Gap of a frustration-free condensate with 3 modes

N bosons with annihilators a, b, c have the Hamiltonian H/N, where H = B₁†B₁ + B₂†B₂ + B₃†B₃ + 2B₄†B₄ + B₅†B₅ and
B₁ = a² − c²
B₂ = ab − c²
B₃ = ac − bc
B₄ = ac − c²
B₅ = b² − bc
Bound the least nonzero level Δ as N → ∞.

All bounds are rounded outwards (lower ones down, upper ones up). The percentage width comes from the printed bounds.

H is a sum of positive terms hᵢⱼ, one for each pair of particles. On monomials in the creation operators it acts by differentiation, and is an integer matrix. Two particles: H = [[2,0,0,0,0,−2], [0,1,0,0,0,−2], [0,0,3,0,−1,−4], [0,0,0,2,−1,0], [0,0,−1,−2,2,0], [−2,−1,−2,0,0,8]] on a²,ab,ac,b²,bc,c². So a pair term has norm at most 9.911.

Upper bounds. A condensate φ on which every B vanishes has zero energy. Move one boson to an eigenvector of the weighted sum of ∇B∇Bᵀ/|φ|². That state is an eigenstate of H/N up to an error of order 1/√N, so each nonzero eigenvalue x is at least Δ. For example, by amplitudes a:b:c,
1:1:1 has [[8,0,−8], [0,3,−3], [−8,−3,11]]/3, x(3x − 4)(x − 6) = 0, so Δ ≤ 4/3.

Lower bounds. H² sums products of pair terms that coincide (≥ 0), share one particle (T) or are disjoint (R ≥ 0). If T + tR ≥ κH for n particles and some fixed t, averaging over the n-subsets of N particles gives T + tR(n − 3)/(N − 3) ≥ κH(N − 2)/(n − 2). For large N the left side is at most H², so Δ ≥ κ/(n − 2). For n = 3, κ is the least generalized eigenvalue away from the zero mode. On the class of connected states on which H acts:
a³,a²b,a²c,ab²,abc,ac²,b³,b²c,bc²,c³: H = [[6,0,0,0,0,−2,0,0,0,0], [0,4,0,0,0,−2,0,0,−2,0], [0,0,8,0,−1,−4,0,0,0,−6], [0,0,0,4,−1,0,0,0,−2,0], [0,0,−2,−2,6,0,0,−2,−4,−6], [−6,−2,−4,0,0,14,0,0,−2,−12], [0,0,0,0,0,0,6,−2,0,0], [0,0,0,0,−1,0,−6,6,−2,0], [0,−2,0,−2,−2,−2,0,−2,12,0], [0,0,−2,0,−1,−4,0,0,0,24]], T = [[24,0,0,0,0,−20,0,0,4,24], [0,10,0,0,0,−14,0,4,−8,24], [0,0,50,0,−5,−28,0,2,12,−78], [0,0,0,10,−6,4,0,6,−10,6], [0,0,−10,−12,28,28,6,−6,−20,−114], [−60,−14,−28,4,14,166,0,2,−38,−300], [0,0,0,0,1,0,30,−16,4,0], [0,4,2,6,−3,2,−48,34,−28,6], [12,−8,12,−10,−10,−38,12,−28,76,24], [24,8,−26,2,−19,−100,0,2,8,408]], κ = −0.07077
That proves nothing.

Lower bounds on Δ as n grows. Knabe's version uses only the n-particle gap ε and the pair term's norm, and the other columns are κ/(n − 2):
n | largest matrix | gap ε of H ≥ | Knabe (ε − 9.911)/(n − 2) | t = 0 | t = 1 | t = 100 | seconds
3 | 10 | 2.338 | none | fails (≈ −0.071) | fails (≈ −0.071) | fails (≈ −0.071) | 0.01
4 | 15 | 3.828 | none | 0.486 | 0.803 | 1.319 | 0.02
5 | 21 | 5.209 | none | 0.731 | 1.04 | 1.3277 | 0.02
7 | 36 | 7.904 | none | 0.965 | 1.18 | 1.3307 | 0.03
10 | 66 | 11.91 | 0.249 | 1.11 | 1.253 | 1.3318 | 0.04
15 | 136 | 18.58 | 0.666 | 1.20 | 1.287 | 1.33249 | 0.1
25 | 351 | 31.92 | 0.956 | 1.263 | 1.308 | 1.33286 | 0.7

So 1.33286 ≤ Δ ≤ 4/3, a width of 0.036% of the upper bound. A worst state (uncertified) at n = 25, t = 100 has mean composition 33:35:32%, against 33:33:33% (100% in all before rounding) for the best condensate above.